Quantum bond vibrations in a C₂₃H₁₅⁻ skeleton with three five-membered rings and two six-membered rings

In a Su–Schrieffer–Heeger model without Coulomb terms, 24 π electrons in all, each of spin ½, move on 23 carbon atoms, bonded along 1–2–3–4–5–6–7–8–9–1, 3–8, 4–12–11–10–5, 10–18–19–20–21–22–23–18, 11–13–14–15–16–17–13. The one-electron matrix h has −t on each of the 27 bonds, and each t is the coordinate of its own untruncated oscillator, with the potential (t − 1)²/κ and the quantum ω. In units of an unstrained bond's hopping, κ = 0.5 and ω = 0.2. Enclose the ground energy E, counted from the free oscillators' zero-point energy.

Bounds are rounded outwards (lower ones down, upper ones up), and both terms of a bond's energy are rounded so as to lower it. The tables' gaps come from the printed numbers.

At t = 1, det(x + h) = (x − 1)(x + 1)(x² + x − 1)(x¹⁹ − x¹⁸ − 24x¹⁷ + 23x¹⁶ + 239x¹⁵ − 222x¹⁴ − 1281x¹³ + 1171x¹² + 4004x¹¹ − 3679x¹⁰ − 7361x⁹ + 7012x⁸ + 7525x⁷ − 7847x⁶ − 3501x⁵ + 4642x⁴ + 85x³ − 1065x² + 301x − 24). The occupied Hückel levels are −2.565, −2.236, −2.086, −1.835, −1.429, −1.275, −1.075, −1.000, −0.803, −0.618, −0.523, −0.218, which before rounding give −31.325. A Lewis structure that doubles 1–9, 3–8, 4–12, 5–10, 6–7, 11–13, 14–15, 16–17, 18–23, 19–20, 21–22, at t = 1.5, gives E ≤ −11·2.5 = −27.5.

At any geometry the electrons' energy is at least −tr|X| + μ, with X = h − μ, and tr|X| ≤ tr(A + XA⁻¹X)/2 for every matrix A > 0. That is quadratic in the t's, so H lies above a set of softened harmonic oscillators. For μ = 0 and a diagonal A, each atom adds −A/2. A bond gains −ct², with c the mean of 1/A on its two atoms, and its ground energy is −c/(1 − κc) + (ω/2)(√(1 − κc) − 1).
A = 2, as in McClelland's bound, gives E ≥ −23·1 − 27(0.6667 + 0.0134) = −41.3627. Better, take A = 1.9 on the 15 atoms with two bonds and 2.3 on the eight atoms with three bonds:
ten bonds of type 2–2: c = 10/19, 1 − κc = 14/19, energy −0.7143 − 0.0142
ten bonds of type 2–3: c = 210/437, 1 − κc = 332/437, energy −0.6326 − 0.0129
seven bonds of type 3–3: c = 10/23, 1 − κc = 18/23, energy −0.5556 − 0.0116
So E ≥ −(15·1.9 + 8·2.3)/2 − 10·0.7285 − 10·0.6455 − 7·0.5672 = −41.1604.

From above, relaxing the bonds to t = 1 + κp, with p the bond order, moves the levels to −3.25, −2.86, −2.72, −2.38, −1.89, −1.63, −1.37, −1.34, −1.05, −0.91, −0.64, −0.34, at an elastic cost of 4.742. From the unrounded levels, that determinant gives E ≤ −36.020, and mixing in states with one phonon and one electron–hole pair gives E ≤ −36.169 (50 ms). The unrounded levels' HOMO–LUMO gap goes from 0.050 to 0.212. The tables give upper minus lower bound relative to the upper bound's gain over Hückel, here 4.844. The choice A = |X|, with μ at the Fermi level, makes the inequality exact at one geometry. At the relaxed one its diagonal is 1.70, 1.58, 1.93, 1.95, 1.93, 1.69, 1.67, 1.97, 1.57, 1.81, 1.93, 1.54, 1.91, 1.64, 1.66, 1.66, 1.64, 2.06, 1.70, 1.79, 1.73, 1.79, 1.70. The first two rows are worked above, and the last bound is a separate certificate with a full matrix A.
A | E ≥ | gap
a number | −41.3627 | 107%
by number of bonds | −41.1604 | 103%
|X| with every t ≈ 1.29 | no bound: the oscillators are unstable | undefined
|X| at the relaxed geometry | no bound: the oscillators are unstable | undefined
optimized (30 ms) | −36.909 | 15%

The optimized A leaves frequencies of 0.55 to 0.88 times ω. Against the determinant it loses 0.889, 23% of that in the potential's minimum and 77% in zero-point energy, while the phonon admixture gains 0.149. Uncertified:
bonds | Hückel p | relaxed t | mean t in the lower bound
1–2 | 0.63 | 1.34 | 1.31
1–9 | 0.67 | 1.31 | 1.33
2–3 | 0.55 | 1.27 | 1.28
3–4 | 0.48 | 1.25 | 1.24
3–8 | 0.53 | 1.26 | 1.23
4–5 | 0.36 | 1.17 | 1.23
4–12 | 0.69 | 1.34 | 1.29
5–6 | 0.59 | 1.25 | 1.28
5–10 | 0.58 | 1.34 | 1.25
6–7 | 0.68 | 1.39 | 1.34
7–8 | 0.55 | 1.23 | 1.27
8–9 | 0.51 | 1.29 | 1.26
10–11 | 0.48 | 1.18 | 1.24
10–18 | 0.42 | 1.20 | 1.21
11–12 | 0.49 | 1.26 | 1.29
11–13 | 0.54 | 1.31 | 1.23
13–14, 13–17 | 0.51 | 1.22 | 1.27
14–15, 16–17 | 0.74 | 1.40 | 1.35
15–16 | 0.54 | 1.23 | 1.28
18–19, 18–23 | 0.60 | 1.30 | 1.29
19–20, 22–23 | 0.68 | 1.34 | 1.34
20–21, 21–22 | 0.65 | 1.33 | 1.32

one change | range of relaxed t | E ≥, relaxed A | E ≥, optimized A | E ≤ | gap
ω = 0.03 | as above | unstable | −36.231 | −36.047 | 3.9%
ω = 0.3 | as above | unstable | −37.236 | −36.228 | 21%
ω = 0.5 | as above | unstable | −37.828 | −36.328 | 30%
ω = 1 | as above | unstable | −39.125 | −36.523 | 50%
κ = 0.1 | 1.04 to 1.07 | −32.797 | −32.537 | −32.298 | 25%
κ = 0.2 | 1.07 to 1.15 | unstable | −33.658 | −33.267 | 20%
κ = 0.3 | 1.10 to 1.23 | unstable | −34.754 | −34.235 | 18%
κ = 1.2 | 1.37 to 2.05 | unstable | −44.293 | −43.006 | 11%
κ = 1.5 | 1.44 to 2.35 | unstable | −47.442 | −45.985 | 9.9%